The saturation field of the Hubbard model on the chain of face-sharing octahedra

Spin-½ electrons move on an infinite one-dimensional lattice with sites A, B and C in each cell. Each cell's bonds, with the far end's cell offset in brackets, are of two types:
  α (in triangles): A–B, A–C, B–C, with t = 1
  β (between triangles): A–B(1), A–C(1), B–A(1), B–C(1), C–A(1), C–B(1), with t = 0.25
Each site has six bonds.

  H = −Σ_bonds t T_ij + Σ_sites U d_i,

with T_ij = Σ_σ (c†_iσ c_jσ + h.c.), n_i = n_i↑ + n_i↓ and d_i = n_i↑ n_i↓. Here U = 8. There is n = 1 electron per site. A field adds −ω times the total Sᶻ. What is the least ω = ω_c at which the state with all spins up is a ground state?

Bounds are rounded outwards (lower ones down, upper ones up), and Lanczos's values of Δ up. Percentages come from the printed bounds.

A lower bound on ω_c. The polarized state cannot hop, and is an eigenstate of H with energy 0 per site. If one flipped spin changes H by Δ, a dilute gas of them wins for ω < −Δ. Apply 2 S⁻_A − S⁻_B − S⁻_C, summed over the cells R with phase exp(ikR) at k = 0. Lanczos's recursion from this state has the diagonal elements 0, 8, 8, 8, 8 and squared couplings 6.75, 7.4375, 8033/1904, ≈6.0523. Numbers marked ≈ are rounded from exact fractions, which the later steps use. Two vectors give Δ = 4 − √(16 + 6.75) ≤ −0.7696, and further ones −0.8434, −0.8480 and −0.8484.
A larger basis has every configuration, up to translation, that H reaches in a few steps from a flip within one site. With 153 of them, the lowest Δ is about −0.848 at k = 0, −0.842 at π/6, −0.823 at π/3, −0.797 at π/2, −0.771 at 2π/3, −0.753 at 5π/6 and −0.746 at π. At k = 0 the proved bounds are:
steps | configurations | ω_c is at least
1 | 21 | 0.8154
2 | 45 | 0.8484
Going on to 225 configurations adds nothing at this precision.
The flip can also fall apart. A hole at k = 0 changes H by at most −1.5000, and a distant down electron at k = 0 by at most 5.0000, which together prove nothing.

An upper bound. Spread the terms of one cell of H − ωSᶻ − μ Σ n_i over equivalent places in a cluster operator h, or in several (I, II, …). The whole is then a positive sum of symmetric copies of these, so if all spins up is lowest in each, it is an exact ground state. The table has the least ω for which this was proved, with each type of term's total shared equally and with the shares optimized. In equal sharing, each of several clusters counts once for every symmetric copy that it has per cell. All sites are equivalent. Sites are named by position, so B1 is site B of cell 1.
row | sites | bonds | equal weights | optimized | excess over 0.8484 | seconds
(a) | A0 B0; A0 B1 | 1α; 1β | 8.650 | 3.212 | 279% | <0.1
(b) | A0 B0 C1 | 1α 2β | 3.342 | 1.933 | 128% | <0.1
(c) | A0 B0 C0 A1 | 3α 2β | 1.455 | 1.213 | 43% | 0.1
(d) | A0 B0 C0 A1 B1 | 4α 4β | 1.292 | 1.057 | 25% | 0.3
(e) | A0 A1 B1 C1 A2 | 3α 4β | 2.017 | 1.053 | 24% | 0.3
(f) | A0 B0 C0 A1 B1 C1 | 6α 6β | 0.973 | 0.973 | 15% | 0.4
(g) | A0 B0 C0 A1 B1 C1 A2 | 6α 8β | 1.198 | 0.918 | 8.2% | 4
(h) | A0 B0 A1 B1 C1 A2 B2 | 5α 8β | 1.525 | 0.928 | 9.4% | 4

Row (a), with sites numbered from 1 as listed, has bonds α 12 in I and β 12 in II. At ω = 3.22 and μ = 2.323, take
  h on I = −3 T_12 + 16(d_1 + d_2)/2 − 2.924(n_1 + n_2)/2 − 6.431(Sᶻ_1 + Sᶻ_2)/2.
  h on II = −1.5 T_12 + 8(d_1 + d_2)/2 − 4.045(n_1 + n_2)/2 − 3.229(Sᶻ_1 + Sᶻ_2)/2.
All spins up has −6.1395 and −5.6595. With Sᶻ lower by ½, 1, 3/2, … the lowest levels exceed that by about 0.07, 0.004, 3.29, 6.43 on I; 1.28, 0.009, 2.90, 3.23 on II. So ω_c ≤ 3.22. The table's 3.212 has a separate certificate, not shown, with less rounded coefficients.

Row (b) has bonds α 12, β 13 23. At ω = 1.94 and μ = 4.3, take
  h = −3 T_12 − 1.5(T_13 + T_23)/2 + 24.014(d_1 + d_2)/2 − 0.014 d_3 − 12.995(n_1 + n_2)/2 + 0.095 n_3 − 5.392(Sᶻ_1 + Sᶻ_2)/2 − 0.428 Sᶻ_3.
All spins up has −15.81. The levels exceed that by about 0.003, 0.008, 0.01, 0.50, 5.09, 5.82. So ω_c ≤ 1.94. The table's 1.933 has a separate certificate.

Row (d) has bonds α 12 13 23 45, β 15 24 34 35. At ω = 1.06 and μ = 3.328, take
  h = −0.752 T_12 − 2.175(T_13 + T_23)/2 − 0.073 T_45 − 0.571(T_15 + T_24)/2 − 0.929(T_34 + T_35)/2 + 11.186(d_1 + d_2)/2 + 11.412 d_3 + 1.402(d_4 + d_5)/2 − 4.645(n_1 + n_2)/2 − 4.973 n_3 − 0.366(n_4 + n_5)/2 − 1.582(Sᶻ_1 + Sᶻ_2)/2 − 1.107 Sᶻ_3 − 0.491(Sᶻ_4 + Sᶻ_5)/2.
All spins up has −11.574. The levels exceed that by about 0.19, 0.002, 0.09, 0.16, 0.41, 0.45, 1.10, 1.22, 3.10, 3.18. So ω_c ≤ 1.06. The table's 1.057 has a separate certificate.

Row (f) has bonds α 12 13 23 45 46 56, β 15 16 24 26 34 35. At ω = 0.98 and μ = 2.572, take
  h = −3(T_12 + T_13 + T_23 + T_45 + T_46 + T_56)/6 − 1.5(T_15 + T_16 + T_24 + T_26 + T_34 + T_35)/6 + 24(d_1 + d_2 + d_3 + d_4 + d_5 + d_6)/6 − 7.716(n_1 + n_2 + n_3 + n_4 + n_5 + n_6)/6 − 2.94(Sᶻ_1 + Sᶻ_2 + Sᶻ_3 + Sᶻ_4 + Sᶻ_5 + Sᶻ_6)/6.
All spins up has −9.186. The levels exceed that by about 0.78, 0.004, 0.32, 0.18, 0.52, 0.63, 1.01, 1.16, 1.79, 1.96, 3.23, 2.94. So ω_c ≤ 0.98. The table's 0.973 has a separate certificate.

Row (g) is best, and equal weights reach only 0.973. Result: 0.8484 ≤ ω_c ≤ 0.918. So no larger complex can lie more than 0.0696 per flip below the best of the trial states. The upper bound comes from row (g), by a separate certificate that is not shown.